The three lowest ³D° levels of Be²⁺, with all forces screened at κ = 0.015

Two electrons move in continuous space around a fixed nucleus of charge 4. In atomic units,
H = p₁²/2 + p₂²/2 − 4exp(−0.015r₁)/r₁ − 4exp(−0.015r₂)/r₂ + exp(−0.015r₁₂)/r₁₂.
The ³D° sector has L = 2, odd parity and antisymmetry in the positions of 1 and 2. It has no s orbitals, so its continuum starts at E∞, the screened 2p energy of Be³⁺. Enclose its lowest levels E₁ ≤ E₂ ≤ E₃, relative to the binding energies Bₖ = E∞ − Eₖ, taking the bound on E₄ from a homotopy.

Bounds and the final ranges are rounded outwards (lower ends down, upper ends up), but Ritz values along the path to the nearest. Gaps, shortfalls and margins come from the printed numbers, unless stated otherwise.

The start. Dropping exp(−0.015r₁₂)/r₁₂ leaves H(0), two electrons in −4exp(−0.015r)/r. Counting nodes in interval arithmetic gives −1.9405583548 ≤ E∞ ≤ −1.9405583546. Every other orbital with l ≥ 1 lies above −0.84, and twice that exceeds E∞, so below E∞ one electron stays in 2p. Screening raises a level by between 0 and 0.06:
orbital | Coulomb | screened ≥ | Coulomb + 0.06
3d | −0.88889 | −0.83006 | −0.82889
4d | −0.50000 | −0.44231 | −0.44000
5d | −0.32000 | −0.26372 | −0.26000
6d | −0.22222 | −0.16760 | −0.16222
7d | −0.16327 | −0.11054 | −0.10327
8d | −0.12500 | −0.07437 | −0.06500
9d | −0.09877 | −0.05038 | −0.03877
10d | −0.08000 | −0.03400 | −0.02000
11d | −0.06612 | −0.02263 | −0.00612
Adding E∞, the lowest ³D° levels of H(0) are at least −2.7707 (2p3d), −2.3829 (2p4d), −2.2043 (2p5d), −2.1082 (2p6d), −2.0511 (2p7d), −2.0150 (2p8d), −1.9910 (2p9d), −1.9746 (2p10d) and −1.9632 (2p11d).

The homotopy. H(t) = H(0) + t exp(−0.015r₁₂)/r₁₂ increases with t, so a lower bound on a level holds for all later t. Each step picks a t at which level j is still under the known bound ρ on level j + 1, and bounds level j by Temple's inequality, Eⱼ ≥ ⟨H⟩ − σ²/(ρ − ⟨H⟩), for a function of 165 terms with variance σ². It starts from H(0)'s level 6, and rounds each bound down:
t | known | ⟨H(t)⟩ | σ² | new
0.605 | E₆ ≥ −2.015 | −2.01536 | 2.18e-7 | E₅ ≥ −2.016
1 | E₅ ≥ −2.016 | −2.02773 | 3.71e-7 | E₄ ≥ −2.0278
So the index falls from 6 to 4, and that level's Ritz value at t = 1 is −2.0277.

The lowest Ritz values along the path, in the homotopy's space of 165 terms:
t | E₁ | E₂ | E₃ | E₄ | E₅
0 | −2.7706 | −2.3829 | −2.2043 | −2.1082 | −2.0511
0.25 | −2.6726 | −2.3287 | −2.1706 | −2.0858 | −2.0355
0.5 | −2.5803 | −2.2778 | −2.1391 | −2.0649 | −2.0211
0.75 | −2.4938 | −2.2301 | −2.1098 | −2.0455 | −2.0078
1 | −2.4129 | −2.1857 | −2.0826 | −2.0277 | −1.9956

Temple and Lehmann. Take the bound on E₄ as ρ = −2.0278. No level lies between E₃ and ρ, so (H − E₃)(H + 2.0278) ≥ 0. Any ψ with ⟨H⟩ < −2.0278 and variance σ² then gives E₃ ≥ ⟨H⟩ − σ²/(−2.0278 − ⟨H⟩). Temple's bound uses the third Rayleigh–Ritz function, and Lehmann's the function that maximizes the right-hand side, among
ψ = [Aw₂P(Ω) + Aw₁P(Ω − 2)] exp(−2r₁ − 0.78r₂) + Aw₂P(Ω − 2) exp(−3r₁ − 3r₂) − (1 ↔ 2),
where wⱼ = xⱼ + iyⱼ, A = w₁z₂ − z₁w₂, and each P(n) is any polynomial of degree n in r₁, r₂, r₁₂ (absent for n < 0). The table gives the Ritz upper bound, that function's variance, the two lower bounds, and the gap from Lehmann to Ritz.
Ω | terms | Ritz | σ² | Temple | Lehmann | gap/B₃ | seconds
1 | 4 | −0.80 | 1.22 | – | – | – | 0.1
2 | 12 | −2.041 | 0.0280 | −4.2 | −2.20 | 1.1 | 0.5
3 | 28 | −2.078 | 0.00424 | −2.163 | −2.096 | 0.13 | 0.8
4 | 55 | −2.0821 | 7.09e-4 | −2.096 | −2.0834 | 0.0092 | 1
5 | 96 | −2.082539 | 6.25e-5 | −2.0837 | −2.082622 | 5.8e-4 | 3
6 | 154 | −2.0825641 | 4.60e-6 | −2.082649 | −2.0825692 | 3.6e-5 | 6
Up to Ω = 1 the Ritz value exceeds −2.0278, so no lower bound is given. Interval arithmetic certifies −2.0825692 ≤ E₃ ≤ −2.0825641, and the upper bound gives the scale B₃ ≈ 0.1420.

A certificate of 10 terms:
ψ = (1 + 0.2r₁₂ − 0.15r₂² − 0.073r₂r₁₂ + 0.018r₂³ + 0.0059r₂²r₁₂) Aw₂ exp(−2r₁ − 0.78r₂) + (0.13 − 0.024r₂) Aw₁ exp(−2r₁ − 0.78r₂) + (2r₂ + 1.7r₁) Aw₂ exp(−3r₁ − 3r₂) − (1 ↔ 2)
has ⟨H⟩ ≈ −2.0773 and σ² ≈ 0.00122. Subtracting 0.00122/0.0495 gives E₃ ≥ −2.102, which is 0.14 B₃ short of the upper bound. Refitting without each term in turn, with unrounded coefficients, multiplies the shortfall by 5.0, 3.0, 5.9, 2.6, 6.3, 2.1, 1.4, 1.2, 1.4, 1.3.

Uncertified moments of three trial functions for E₃, where a cusp is the mean logarithmic slope of ψ/A at contact:
function | Ritz, Ω = 2 | Lehmann, Ω = 2 (mostly level 2) | Ritz, Ω = 6
⟨r₁⟩ = ⟨r₂⟩ | 4.216 | 4.429 | 6.308
⟨r₁₂⟩ | 7.312 | 7.728 | 11.45
⟨1/r₁₂⟩ | 0.2229 | 0.1569 | 0.1181
cusp in r₁ (Kato's value: −2) | −1.966 | −2.004 | −2.000

Level 2. The lower bound on E₃, rounded down, now serves as ρ = −2.083, with
ψ = [Aw₂P(Ω) + Aw₁P(Ω − 2)] exp(−2r₁ − 0.98r₂) + Aw₂P(Ω − 2) exp(−3r₁ − 3r₂) − (1 ↔ 2).
Ω | terms | Ritz | σ² | Temple | Lehmann | gap/B₂ | seconds
1 | 4 | −2.141 | 0.0248 | −2.57 | −2.42 | 1.1 | 0.1
2 | 12 | −2.1816 | 0.00420 | −2.225 | −2.199 | 0.071 | 0.4
3 | 28 | −2.18545 | 5.42e-4 | −2.1908 | −2.1865 | 0.0043 | 0.6
4 | 55 | −2.185709 | 3.65e-5 | −2.18607 | −2.185789 | 3.3e-4 | 1
5 | 96 | −2.18572017 | 2.14e-6 | −2.185742 | −2.1857259 | 2.3e-5 | 3
6 | 154 | −2.185720555 | 8.68e-8 | −2.18572141 | −2.18572089 | 1.4e-6 | 6
So −2.18572089 ≤ E₂ ≤ −2.185720555, and the upper bound gives the scale B₂ ≈ 0.2452.

A certificate of 9 terms:
ψ = (1 − 0.15r₂ + 0.072r₁₂ − 0.053r₁r₂ − 0.016r₂r₁₂ + 0.051r₁r₁₂ − 0.0086r₂³ + 0.012r₁r₂² − 0.012r₁r₂r₁₂) Aw₂ exp(−2r₁ − 0.98r₂) − (1 ↔ 2)
has ⟨H⟩ ≈ −2.18419 and σ² ≈ 7.83e-4. Subtracting 7.83e-4/0.10119 gives E₂ ≥ −2.1920, which is 0.026 B₂ short of the upper bound. Refitted without each term in turn, the shortfall grows by factors of 11, 2.2, 1.7, 1.9, 1.5, 1.9, 9.5, 1.7, 1.7.

Where the slack in E₂ is. By quadrature, each range of the larger distance holds these shares of the Ritz function's probability and variance:
max(r₁, r₂) | probability at Ω = 5 | σ² at Ω = 2 | σ² at Ω = 5
below 0.5 | < 0.1% | 7.0% | 23.8%
0.5 to 2 | 5.3% | 58.5% | 44.8%
2 to 7 | 44.1% | 26.5% | 22.2%
7 to 20 | 50.6% | 8.0% | 9.1%
above 20 | < 0.1% | < 0.1% | 0.1%

Level 1. The lower bound on E₂, rounded down, now serves as ρ = −2.186, with
ψ = [Aw₂P(Ω) + Aw₁P(Ω − 2)] exp(−2r₁ − 1.3r₂) + Aw₂P(Ω − 2) exp(−3r₁ − 3r₂) − (1 ↔ 2).
Ω | terms | Ritz | σ² | Temple | Lehmann | gap/B₁ | seconds
0 | 1 | −2.37 | 0.0343 | −2.56 | −2.56 | 0.40 | 0.07
1 | 4 | −2.4098 | 0.00437 | −2.430 | −2.424 | 0.030 | 0.1
2 | 12 | −2.41283 | 2.85e-4 | −2.4141 | −2.41331 | 0.0010 | 0.5
3 | 28 | −2.412936 | 2.59e-5 | −2.41306 | −2.412996 | 1.3e-4 | 0.9
4 | 55 | −2.4129406 | 2.28e-6 | −2.412951 | −2.4129478 | 1.5e-5 | 2
5 | 96 | −2.41294076 | 2.57e-7 | −2.4129419 | −2.41294157 | 1.7e-6 | 3
So −2.41294157 ≤ E₁ ≤ −2.41294076, and the upper bound gives the scale B₁ ≈ 0.4724.

A certificate of 8 terms:
ψ = (1 + 0.015r₂ + 0.19r₁₂ + 0.076r₂² − 0.044r₁r₂ + 0.043r₁r₁₂ − 0.028r₁₂² + 0.0018r₁₂³) Aw₂ exp(−2r₁ − 1.3r₂) − (1 ↔ 2)
has ⟨H⟩ ≈ −2.412683 and σ² ≈ 9.94e-5. Subtracting 9.94e-5/0.226683 gives E₁ ≥ −2.41313, which is 4.0e-4 B₁ short of the upper bound. Refitted without each term in turn, the shortfall grows by factors of 260, 1.1, 26, 25, 14, 14, 5.3, 2.3.

What mattered for E₁. With the space at Ω = 4 restricted in one way at a time, the unrounded bounds lie this far from the unrounded Ritz value at Ω = 5, in units of B₁:
restriction | terms | Ritz above | Lehmann below
full space | 55 | 3.5e-7 | 1.5e-5
without exp(−3r₁ − 3r₂) | 45 | 9.5e-7 | 3.3e-5
no r₁₂ in P | 27 | 0.0056 | 0.025
even powers of r₁₂ in P | 36 | 3.6e-4 | 0.0085
P linear in r₁₂ | 43 | 3.5e-5 | 9.3e-4
P quadratic in r₁₂ | 51 | 8.7e-7 | 3.9e-5
only the factor Aw₂ | 45 | 5.2e-7 | 2.0e-5

What the starting level buys:
start at t = 0 | steps in t | E₄ ≥ | margin over E₃'s upper bound, in B₃
E₄ ≥ −2.1082 | none | −2.1082 | too low
E₅ ≥ −2.0511 | 0.67 | −2.0524 | 0.21
E₆ ≥ −2.015 | 0.605, 1 | −2.0278 | 0.39
E₇ ≥ −1.991 | 0.555, 1, 1 | −2.0278 | 0.39
E₈ ≥ −1.9746 | 0.52, 1, 1, 1 | −2.0278 | 0.39
E₉ ≥ −1.9632 | 0.49, 0.945, 1, 1, 1 | −2.0278 | 0.39

What follows. One unit of energy is about 27.211 eV, and the approximate values come from the lower ends. The last 2 columns show how far each lower bound falls short of the best upper one, divided by that level's scale.
k | Bₖ | ≈ Bₖ in eV | H(0) | Lehmann
1 | 0.47238240 to 0.47238322 | 12.9 | 0.76 | 1.7e-6
2 | 0.245162200 to 0.245162536 | 6.67 | 0.80 | 1.4e-6
3 | 0.1420057 to 0.1420109 | 3.86 | 0.86 | 3.6e-5
The fourth ³D° level is bound by at most 0.088.